Casimir bounds for a Heisenberg magnet on an infinite decorated chain of five sites per cell

Site i has spin sᵢ and spin vector Sᵢ (ħ = 1). H is the sum of h over all shifts of the site numbers by multiples of 5. Enclose the ground-state energy per cell, e₀, for
  (a) h = S₁·S₄ + 3S₂·S₃ + 3S₂·S₅ + 3S₂·S₈ + 3S₃·S₄ + 2S₅·S₇ + S₅·S₁₀, with all spins 5/2
  (b) h = 2S₁·S₄ + S₂·S₃ + 2S₂·S₅ + 2S₂·S₈ + S₃·S₄ + S₅·S₇ + S₅·S₁₀, with all spins 1/2
  (c) h = 5S₁·S₄ + 5S₂·S₃ + 3S₂·S₅ + 5S₂·S₈ + S₃·S₄ + 3S₅·S₇ + 5S₅·S₁₀, with all spins 1/2

(a) Giving each term its own lowest eigenvalue, e₀ ≥ −140. Larger blocks can do better, and the addition of angular momenta solves some of them. Translates of a term count as the same term.

If the spins of two groups of sites add up to p ≥ q, the scalar product of their spin vectors is at least −q(p + 1). Allowing stars (a site with some of its neighbours), write h as the sum of the left sides in
  (3/2)S₃·S₄ ≥ −(3/2)·(5/2)·(7/2) = −105/8
  (1/2)S₂·(S₃ + S₅ + S₈) ≥ −(1/2)·(5/2)·(17/2) = −85/8
  2S₇·(S₅ + S₈ + S₁₀ + S₁₃) ≥ −2·(5/2)·11 = −55
  (1/2)S₈·(S₂ + S₇ + S₉) ≥ −85/8
  S₄·(S₁ + S₃) ≥ −(5/2)·6 = −15
  (1/2)S₁₀·(S₅ + S₇ + S₁₅) ≥ −85/8
The shared terms add up: 3/2 + 1/2 + 1 = 3 for S₃·S₄; 1/2 + 2 + 1/2 = 3 for S₂·S₃, S₂·S₅, S₂·S₈; (1/2)·2 = 1 for S₅·S₁₀. So e₀ ≥ −115.

Over all pairs of a group with total spin S, Σ Sᵢ·Sⱼ = [S(S+1) − Σ sᵢ(sᵢ+1)]/2. Allowing fully connected groups, write h as the sum of the left sides in
  S₃·S₄ ≥ −(5/2)·(7/2) = −35/4
  S₂·(S₃ + S₅ + S₈) ≥ −(5/2)·(17/2) = −85/4
  S₇·(S₅ + S₈ + S₁₀ + S₁₃) ≥ −(5/2)·11 = −55/2
  S₈·(S₂ + S₇ + S₉) ≥ −85/4
  S₄·(S₁ + S₃) ≥ −15
  S₅·S₇ + S₅·S₁₀ + S₇·S₁₀ ≥ (3/4 − 3·(35/4))/2 = −51/4
Here 1 + 1 + 1 = 3 for S₃·S₄, S₂·S₃, S₂·S₅, S₂·S₈; 1 + 1 = 2 for S₅·S₇. So e₀ ≥ −213/2 = −106.5. Allowing bipartite blocks (two groups with every bond between them) gains nothing.

For an upper bound, take the state, repeated every five sites, with
  S₁ᶻ = S₃ᶻ = S₅ᶻ = 5/2, S₂ᶻ = S₄ᶻ = −5/2
A bond between separate factors of the state gives ⟨Sᵢᶻ⟩⟨Sⱼᶻ⟩. This gives ⟨h⟩ = (5/2)·(−5/2) + 3·(−5/2)·(5/2) + 3·(−5/2)·(5/2) + 3·(−5/2)·(5/2) + 3·(5/2)·(−5/2) + 2·(5/2)·(−5/2) + (5/2)·(5/2) = −175/2 = −87.5.

Hence −106.5 ≤ e₀ ≤ −87.5, a gap of 22% of the trial energy's depth below the spectrum's mean (at 0).

(b) Term by term, e₀ ≥ −15/2.

Allowing stars, write h as the sum of the left sides in
  (3/2)S₁·S₄ ≥ −(3/2)·(1/2)·(3/2) = −9/8
  (1/2)S₂·(S₅ + S₈) ≥ −(1/2)·(1/2)·2 = −1/2
  S₇·(S₅ + S₈ + S₁₀ + S₁₃) ≥ −(1/2)·3 = −3/2
  (1/2)S₈·(S₂ + S₉) ≥ −1/2
  (1/2)S₄·(S₁ + S₃) ≥ −1/2
  (1/2)S₁₀·(S₅ + S₇ + S₁₅) ≥ −(1/2)·(1/2)·(5/2) = −5/8
Here 3/2 + 1/2 = 2 for S₁·S₄; 1/2 + 1 + 1/2 = 2 for S₂·S₅, S₂·S₈; 1/2 + 1/2 = 1 for S₃·S₄; (1/2)·2 = 1 for S₅·S₁₀. So e₀ ≥ −19/4 = −4.75.

Allowing fully connected groups, write h as the sum of the left sides in
  S₁·S₄ ≥ −(1/2)·(3/2) = −3/4
  S₂·S₈ ≥ −3/4
  S₂·(S₃ + S₅ + S₈) ≥ −(1/2)·(5/2) = −5/4
  S₄·(S₁ + S₃) ≥ −(1/2)·2 = −1
  S₅·S₇ + S₅·S₁₀ + S₇·S₁₀ ≥ (3/4 − 3·(3/4))/2 = −3/4
Here 1 + 1 = 2 for S₁·S₄, S₂·S₈, S₂·S₅. So e₀ ≥ −9/2 = −4.5. Allowing bipartite blocks gains nothing.

For an upper bound, take the state, repeated every five sites, with
  S₅ + S₈ (spin 1) and S₂ coupled to spin 1/2 up, with scalar product −1 and ⟨S₂ᶻ⟩ = −1/6, ⟨S₅ᶻ⟩ = ⟨S₈ᶻ⟩ = 1/3
  the singlet S₁·S₄ = −3/4
In a group of sites at its largest spin p, Sᵢ acts as sᵢ/p times the group's spin, and an inner bond gives sᵢsⱼ. The moments follow from a rule: if spins p and q are coupled to total spin S with Sᶻ = S, the first has the mean z component [S(S+1) + p(p+1) − q(q+1)]/(2S + 2). This gives ⟨h⟩ = 2·(−3/4) + (−1/6)·(1/3) + 2·(−1/2) + 2·(−1/2) + (1/3)·(−1/6) + (1/3)·(1/3) = −7/2 = −3.5.

Hence −4.5 ≤ e₀ ≤ −3.5, a gap of 29% of the trial energy's depth below the spectrum's mean (at 0).

(c) Term by term, e₀ ≥ −81/4.

Allowing stars, write h as the sum of the left sides in
  5S₁·S₄ ≥ −5·(1/2)·(3/2) = −15/4
  (7/2)S₂·(S₃ + S₈) ≥ −(7/2)·(1/2)·2 = −7/2
  (1/2)S₇·(S₅ + S₈ + S₁₀ + S₁₃) ≥ −(1/2)·(1/2)·3 = −3/4
  S₈·(S₂ + S₇ + S₉) ≥ −5/4
  (5/2)S₁₀·(S₅ + S₇ + S₁₂ + S₁₅) ≥ −(5/2)·(1/2)·3 = −15/4
Here 7/2 + 1/2 + 1 = 5 for S₂·S₃, S₂·S₈; 1/2 + 5/2 = 3 for S₅·S₇, S₂·S₅; (5/2)·2 = 5 for S₅·S₁₀. So e₀ ≥ −13.

Allowing fully connected groups, write h as the sum of the left sides in
  5S₁·S₄ ≥ −15/4
  4S₂·(S₃ + S₈) ≥ −4·(1/2)·2 = −4
  S₈·(S₂ + S₇ + S₉) ≥ −5/4
  S₁₀·(S₅ + S₁₅) ≥ −1
  3[S₅·S₇ + S₅·S₁₀ + S₇·S₁₀] ≥ 3(3/4 − 3·(3/4))/2 = −9/4
Here 4 + 1 = 5 for S₂·S₃, S₂·S₈; 1·2 + 3 = 5 for S₅·S₁₀. So e₀ ≥ −49/4 = −12.25. Allowing bipartite blocks gains nothing.

For an upper bound, take the state, repeated every ten sites, with
  the singlets S₁·S₄ = S₂·S₃ = S₅·S₁₀ = S₆·S₉ = S₇·S₈ = −3/4
Two cells give e₀ ≤ [5·(−3/4) + 5·(−3/4) + 5·(−3/4) + 5·(−3/4) + 5·(−3/4)]/2 = −75/8 = −9.375.

Hence −12.25 ≤ e₀ ≤ −9.375, a gap of 31% of the trial energy's depth below the spectrum's mean (at 0).